A sum of squares for a multi-spin Ising model in a transverse field on an infinite decorated chain of three sites per cell

Each site has a spin ½ with Pauli matrices X, Y, Z, and a string is a product of these. H is the sum of h over all shifts of the site numbers by multiples of 3. Enclose the ground-state energy per cell, e₀, for
  (a) h = −4Z₁Z₂Z₄Z₅ − 4Z₂Z₃Z₅ − 4Z₂Z₅Z₆ − 3X₁ − 3X₂ − 3X₃
  (b) h = Z₁Z₂Z₄Z₅ − Z₂Z₃Z₅ − 3Z₂Z₅Z₆ − 2X₁ − 5X₂ − 5X₃

Bounds are rounded outwards (lower ones down, upper ones up). Unless stated otherwise, percentages come from the rounded numbers as printed.

(a) Giving each term its own lowest eigenvalue, e₀ ≥ −21. The aim is to write the energy as a constant plus squares A†A, whose means cannot be negative. H is unchanged by shifts. Average the ground state over them, and write ≃ between operators that then have equal means. In A†A, two strings with real coefficients leave a cross term only if they commute, and a relative factor i reverses that. Take
  A₁ = 9Z₂Z₃Z₅ − 4iZ₂Z₃Y₅ + 2iZ₂Z₅Y₆ − 6Z₃Z₆ − 2Z₁Z₃Z₄
    A₁†A₁ = 141 − 72X₅ − 108Z₂Z₅Z₆ − 36Z₁Z₂Z₄Z₅ − 24Z₂Z₃Z₅X₆ + 24Z₁Z₄Z₆ ≃ 141 − 72X₂ − 108Z₂Z₅Z₆ − 36Z₁Z₂Z₄Z₅ − 24Z₂Z₃Z₅X₆ + 24Z₁Z₄Z₆
  A₂ = 3X₄ − 2X₇ + 2iZ₁Z₂Y₄Z₅
    A₂†A₂ = 17 − 12X₄X₇ − 12Z₁Z₂Z₄Z₅ ≃ 17 − 12X₁X₄ − 12Z₁Z₂Z₄Z₅
  A₃ = 4 − 4Z₂Z₃Z₅ − X₆ + 2iZ₂Y₃Z₅
    A₃†A₃ = 37 − 32Z₂Z₃Z₅ − 8X₆ + 8Z₂Z₃Z₅X₆ − 16X₃ ≃ 37 − 32Z₂Z₃Z₅ − 24X₃ + 8Z₂Z₃Z₅X₆
  A₄ = 2 − 4Z₁Z₂Z₄Z₅ + Z₂Z₅Z₆ + 2iY₁Z₂Z₄Z₅ + iZ₁Z₂Y₄Z₅
    A₄†A₄ = 26 − 16Z₁Z₂Z₄Z₅ + 4Z₂Z₅Z₆ − 8Z₁Z₄Z₆ − 16X₁ − 8X₄ + 4X₁X₄ ≃ 26 − 16Z₁Z₂Z₄Z₅ + 4Z₂Z₅Z₆ − 8Z₁Z₄Z₆ − 24X₁ + 4X₁X₄
Let W = A₁†A₁ + A₂†A₂ + 3A₃†A₃ + 3A₄†A₄, and compare it with the energy term by term:
operator | coefficient in W | in 24h
Z₁Z₂Z₄Z₅ | −36 − 12 + 3·(−16) = −96 | −96
Z₂Z₃Z₅ | 3·(−32) = −96 | −96
Z₂Z₅Z₆ | −108 + 3·4 = −96 | −96
X₁ | 3·(−24) = −72 | −72
X₂ | −72 | −72
X₃ | 3·(−24) = −72 | −72
Z₂Z₃Z₅X₆ | −24 + 3·8 = 0 | 0
Z₁Z₄Z₆ | 24 + 3·(−8) = 0 | 0
X₁X₄ | −12 + 3·4 = 0 | 0
1 | 141 + 17 + 3·37 + 3·26 = 347 | 0
So 24h ≃ W − 347. As ⟨W⟩ ≥ 0, e₀ ≥ −347/24 ≥ −14.4584.

For an upper bound, take these blocks side by side (unnormalized, with Z = 1 on ↑), repeated every three sites:
  |↑⟩ + 5|↓⟩ on site 1, with ⟨X₁⟩ = 5/13, ⟨Z₁⟩ = −12/13
  5|↑↑⟩ + |↑↓⟩ on sites 2 and 6, with ⟨X₂⟩ = 0, ⟨Z₂⟩ = 1, ⟨X₆⟩ = 5/13, ⟨Z₆⟩ = ⟨Z₂Z₆⟩ = 12/13
A term's mean is the product of its parts' means in the blocks. This gives ⟨h⟩ = −4·(−12/13)·(−12/13) − 4·(12/13) − 4·(12/13) − 3·(5/13) − 3·(5/13) = −2214/169 ≤ −13.1005.

Hence −14.4584 ≤ e₀ ≤ −13.1005, a gap of 10% of the trial energy's depth below the spectrum's mean (at 0). A ring of 12 sites gives −13.450 (uncertified). Of the unrounded lower bound's slack in that ring, in shares rounded to add up, the squares in turn hold 54%, 11%, 22%, 13%.

(b) Term by term, e₀ ≥ −17. Average as before. Take
  A₁ = 2 + Z₁Z₂Z₄Z₅ − 2X₁
    A₁² = 9 + 4Z₁Z₂Z₄Z₅ − 8X₁
  A₂ = 10 − 2Z₂Z₃Z₅ − 3Z₂Z₅Z₆ − 3X₂ − 6X₅
    A₂² = 158 − 40Z₂Z₃Z₅ − 60Z₂Z₅Z₆ − 60X₂ − 120X₅ + 12Z₃Z₆ + 36X₂X₅ ≃ 158 − 40Z₂Z₃Z₅ − 60Z₂Z₅Z₆ − 180X₂ + 12Z₃Z₆ + 36X₂X₅
  A₃ = Z₃ − 12Z₆ + 12iY₆ + 4Z₂Z₅
    A₃†A₃ = 305 − 24Z₃Z₆ + 8Z₂Z₃Z₅ − 288X₆ − 96Z₂Z₅Z₆ ≃ 305 − 24Z₃Z₆ + 8Z₂Z₃Z₅ − 288X₃ − 96Z₂Z₅Z₆
Let W = 18A₁² + 2A₂² + A₃†A₃:
operator | in W | in 72h
Z₁Z₂Z₄Z₅ | 18·4 = 72 | 72
Z₂Z₃Z₅ | 2·(−40) + 8 = −72 | −72
Z₂Z₅Z₆ | 2·(−60) − 96 = −216 | −216
X₁ | 18·(−8) = −144 | −144
X₂ | 2·(−180) = −360 | −360
X₃ | −288 | −360
Z₃Z₆ | 2·12 − 24 = 0 | 0
X₂X₅ | 2·36 = 72 | 0
1 | 18·9 + 2·158 + 305 = 783 | 0
So 72h ≃ W − 783 − 72X₃ − 72X₂X₅. As ⟨W⟩ ≥ 0 and no string's mean exceeds 1 in size, e₀ ≥ (−783 − 72 − 72)/72 = −103/8 = −12.875.

For an upper bound, start from the state with X₁ = X₂ = X₃ = 1, repeated every three sites. With c = cos θ and s = sin θ, U = exp(iθG/2) has U†PU = cP + i·sPG if P anticommutes with G. Apply U, with all its repeats, for
  G = Z₂Z₅Y₆, c₁ = 40/41, s₁ = 9/41
Only products of the fixed strings have nonzero means in the starting state, so ⟨Z₁Z₂Z₄Z₅⟩ = ⟨Z₂Z₃Z₅⟩ = 0, ⟨Z₂Z₅Z₆⟩ = s₁ = 9/41, ⟨X₁⟩ = 1, ⟨X₂⟩ = c₁² = 1600/1681, ⟨X₃⟩ = c₁ = 40/41. This gives ⟨h⟩ = −3·(9/41) − 2 − 5·(1600/1681) − 5·(40/41) ≤ −12.2956.

Hence −12.875 ≤ e₀ ≤ −12.2956, a gap of 4.7% of the trial energy's depth below the spectrum's mean (at 0). A ring of 12 sites gives −12.380. The squares hold 37%, 35%, 12%, and the leftover terms 16%.